An off-centre donor in a flat parabolic wire

The confinement has ω_x = 1. In effective atomic units and without spin, H = ½p² + ½(x − 2)² − 1/r. Enclose E, the lowest level with odd parity under y → −y, in the 2D continuum.

Bounds, including intermediate ones, are rounded outwards (lower ones down, upper ones up). Gaps and percentages come from the printed numbers.

Expanded, H = H₀ − 1/r with H₀ = ½p² + ½x² − 2x + 2. Its normal modes have Ω = 1 along x, and motion along y is free. So its spectrum in the sector starts at E₀ = 0.5.

Dropping the harmonic terms leaves the Coulomb level n = 3/2, so E ≥ −2/9. Giving 0.345p² to the attraction puts its level n = 3/2 at −(2/9)/0.69. Then H₀ − 0.345p² starts at 0.5·√0.31 ≥ 0.2783. Together, E ≥ −0.0438. From above, the trial function r e^(−λr) with n, abs(m) = 3/2, 1 has ⟨H⟩ = 0.5λ² − (2/3)λ + 2 + 0.625/λ², and λ = 1.3 gives E ≤ 2.3482.

To prove E ≥ ε, show that H − ε has no negative eigenvalue. For a share t of the kinetic energy, write H − ε = [t(p² + λ²)/2 − 1/r] + W. The bracket is diagonal in the Sturmians, which are Coulomb functions with the common exponent λ and ⟨1/r⟩ = 1. Its entries are tλn − 1, with n = radial nodes + |m| + ½, so only the first few are negative. If W ≥ 0, then W ≥ WP(PWP)⁻¹PW for any projector P (Aronszajn), and with P on a few Sturmians that leaves a finite matrix. For one function φ, with w = ⟨s, Wφ⟩ on each Sturmian s, the determinant changes sign, so that one negative eigenvalue is lifted, if ⟨φ, Wφ⟩ + Σw²/(tλn − 1) < 0. Sturmians left out of a table have w = 0.

Take t = 0.5, λ = 1.1 and ε = 0.05. Then H₀ − 0.25p² starts at 0.5·√0.5 ≥ 0.35355. That is at least ε + tλ²/2 = 0.3525, so W ≥ 0. For the single Sturmian φ with n, abs(m) = 3/2, 1,
  Wφ = [0.825/r + 1.345 + ½x² − 2x]φ.
The table has each operator's element between s and φ at λ = 1. By scaling, w is their sum with the weights 1.345/1.1 ≈ 1.2227, 0.5/1.1³ ≈ 0.37566 and −2/1.1² ≈ −1.6529, plus 0.825 for s = φ.
s (n, abs(m)) | overlap | x² | x | w | tλn − 1 | w²/(tλn − 1)
3/2, 1 | 3/2 | 15/8 | 0 | 3.363 | −0.175 | −64.63
5/2, 1 | −√3/2 | −15√3/8 | 0 | −2.279 | 0.375 | 13.85
5/2, 2 | 0 | 0 | 5√3/4 | −3.579 | 0.375 | 34.16
7/2, 1 | 0 | 15√6/16 | 0 | 0.8627 | 0.925 | 0.8046
7/2, 2 | 0 | 0 | −√15/4 | 1.600 | 0.925 | 2.768
7/2, 3 | 0 | 21√10/16 | 0 | 1.559 | 0.925 | 2.628
9/2, 1 | 0 | −3√10/16 | 0 | −0.2227 | 1.475 | 0.03362
9/2, 3 | 0 | −3√70/16 | 0 | −0.5893 | 1.475 | 0.2354
The last column and ⟨φ, Wφ⟩ = 3.363 add up to −6.8 < 0. That lifts the bracket's only negative entry, so E ≥ 0.05.

Now P takes all Sturmians with n ≤ N. The upper bound is Rayleigh–Ritz's in the same shells, with its own λ, and both are checked in interval arithmetic.
N | functions | λ | t | lower | upper | gap/binding | seconds, given λ
3/2 | 1 | 1.1 | 0.5 | 0.05 | 2.4 | 12 | 0.02
5/2 | 3 | 1.5 | 0.24 | 0.15 | 0.79 | 3.2 | 0.03
7/2 | 6 | 1.6 | 0.19 | 0.206 | 0.49 | 1.4 | 0.02
11/2 | 15 | 1.2 | 0.26 | 0.242 | 0.369 | 0.64 | 0.03
15/2 | 28 | 1.2 | 0.24 | 0.258 | 0.333 | 0.38 | 0.02
21/2 | 55 | 2 | 0.098 | 0.278 | 0.3083 | 0.15 | 0.04
29/2 | 105 | 2.5 | 0.061 | 0.2938 | 0.3019 | 0.041 | 0.05
41/2 | 210 | 2.5 | 0.059 | 0.29919 | 0.30024 | 0.0053 | 0.1
57/2 | 406 | 2.5 | 0.059 | 0.300009 | 0.300090 | 4.1e-4 | 0.4
73/2 | 666 | 3 | 0.042 | 0.3000770 | 0.3000831 | 3.1e-5 | 2
The binding energy obeys 0.1999169 ≤ E₀ − E ≤ 0.1999230, and relative gaps use its lower end. The earlier lower bounds fall short of the best upper one by 261% (free atom), 172% (shared kinetic energy) and 125% (one-function projection).

Keeping only the lowest angular momenta, at N = 41/2 and the same λ, with t searched afresh:
max abs(m) | its weight in ψ at N = 73/2 (uncertified) | lower | upper
1 | 0.4101 | −0.08 | 2.3
2 | 0.3809 | 0.09 | 0.72
3 | 0.0496 | 0.17 | 0.43
4 | 0.0843 | 0.219 | 0.41
5 | 0.0312 | 0.232 | 0.349

The best Ritz function's moments (uncertified), with the first trial's in brackets, are ⟨1/r⟩ ≈ 0.295 (0.867), ⟨x²⟩ ≈ 4.26 (0.740), ⟨y²⟩ ≈ 13.4 (2.22) and ⟨x⟩ ≈ 1.94 (0).

Varying a factor on the confining frequencies:
factor | E₀ | binding at least | at most
0.3 | 0.15 | 0.22687 | 0.22689
0.7 | 0.35 | 0.20465 | 0.20466
1 | 0.5 | 0.19991 | 0.19993
1.4 | 0.7 | 0.19723 | 0.19790

The sector's lowest level of H + gx is concave in g, and its slope is the mean ⟨x⟩. So the chords between lower bounds at ±g and E ≤ 0.3000831 enclose that mean.
g | lower at g | lower at −g | mean ≥ | ≤
0.6 | 1.2740634 | −1.0490961 | 1.62 | 2.25
0.06 | 0.4144686 | 0.1819311 | 1.906 | 1.970
0.006 | 0.3116852 | 0.2884306 | 1.9336 | 1.9421